The magnetization curve of the spin-(½, 1, ½) Heisenberg triangular tube

Each cell n ∈ ℤ has spins aₙ, bₙ and cₙ of lengths ½, 1 and ½ (ħ = 1), and

H = H₀ − h Sᶻ_total, with H₀ = Σₙ [aₙ·aₙ₊₁ + bₙ·bₙ₊₁ + cₙ·cₙ₊₁ + 2 (aₙ·bₙ + bₙ·cₙ + aₙ·cₙ)].

Bound M, the ground state's Sᶻ per cell, for h ≥ 0.

Bounds on energies, M and h are rounded outwards (lower ones down, upper ones up). Widths come from the printed bounds.

Let e(h) be the ground-state energy per cell. At h = 4.8, the translates of

K = a₂·a₃ + b₁·b₂ + c₁·c₂ + 2 a₂·b₂ + 0.25 b₁·c₁ + 1.75 b₂·c₂ + 2 a₂·c₂ − 4 aᶻ₂ − 0.8 aᶻ₃ − 1.25 bᶻ₁ − 3.55 bᶻ₂ − cᶻ₁ − 3.8 cᶻ₂

add up to H. The lowest sectors of K begin at −6.247 for total Sᶻ = 0 (36 states), −6.901 for 1 (30), −7.1301 for 2 (17) and −6.955 for 3 (6). So e(4.8) ≥ −7.131.

Below, L ≤ e comes in the same way from clusters of up to ten spins, with optimized weights. These are separate certificates, which are not printed, and L(4.8) = −6.865 improves on the bound from K. A matrix-product state with ⟨H₀⟩ ≤ ε and magnetization m (both rounded safely) gives e ≤ U = ε − hm, rounded up. Reversing all spins shows that M ≥ 0 for h > 0. A ground state at h is a trial state at h′, so (h′ − h)M ≤ U(h) − L(h′), and the best h′ on each side gives the last column. A cluster certificate proves M = 2 for h > 7.237.

h | ε | m | U | L | proved M
0 | −4.3057 | 0 | −4.3057 | −4.449 | within ±0.20
0.6 | −4.304 | 0.0029 | −4.3057 | −4.467 | 0 to 0.33
1.2 | −4.1446 | 0.1868 | −4.3687 | −4.536 | 0 to 0.48
1.8 | −3.9108 | 0.3426 | −4.5274 | −4.693 | 0.05 to 0.63
2.4 | −3.5787 | 0.5007 | −4.7803 | −4.933 | 0.20 to 0.77
3 | −3.1487 | 0.6599 | −5.1284 | −5.274 | 0.36 to 0.93
3.6 | −2.6093 | 0.8233 | −5.5731 | −5.702 | 0.53 to 1.08
4.2 | −1.9594 | 0.99 | −6.1174 | −6.241 | 0.70 to 1.25
4.8 | −1.2023 | 1.1578 | −6.7597 | −6.865 | 0.88 to 1.40
5.4 | −0.2918 | 1.3364 | −7.5083 | −7.615 | 1.07 to 1.55
6 | 0.7234 | 1.5145 | −8.3636 | −8.434 | 1.24 to 1.71
6.6 | 1.8334 | 1.6907 | −9.3252 | −9.404 | 1.48 to 1.82
7.2 | 3.5166 | 1.933 | −10.401 | −10.4115 | 1.66 to 1.999
7.8 | 4 | 2 | −11.6 | −11.6 | 2

At h = 3.6, the rows 2.4 and 4.8 give (−4.933 + 5.5731)/1.2 ≤ M ≤ (−5.5731 + 6.865)/1.2. That interval depends on the cluster (a run of sites in the order a₁, b₁, c₁, a₂, …) as follows.

best of up to three clusters of each length, by the sum of both L | L(2.4) | L(4.8) | M(3.6) | width, as a part of saturation | time
a₁…c₂ | −5.302 | −7.097 | 0.22 to 1.27 | 53% | 0.09 s
b₁…b₃ | −5.163 | −6.945 | 0.34 to 1.15 | 41% | 0.4 s
a₁…b₃ | −5.039 | −6.903 | 0.44 to 1.11 | 34% | 0.8 s
a₁…c₃ | −4.936 | −6.865 | 0.53 to 1.08 | 28% | 2 s
first table (up to 10 spins) | −4.933 | −6.865 | 0.53 to 1.08 | 28% | 4 s

The rounded table can't prove an exactly flat plateau, but it limits how wide one can be. A state of magnetization M has ⟨H₀⟩ ≥ L + hM for every row of the first table. To be a ground state it must lie at or below every trial energy, which is possible only between the fields listed here for chosen values of M.

M | ⟨H₀⟩ ≥ | lowest h | highest h
0 | −4.449 | 0 | (−3.9108 + 4.449)/0.3426 ≤ 1.58
1 | −2.041 | (−2.041 + 3.1487)/(1 − 0.6599) ≥ 3.25 | (−0.2918 + 2.041)/(1.3364 − 1) ≤ 5.20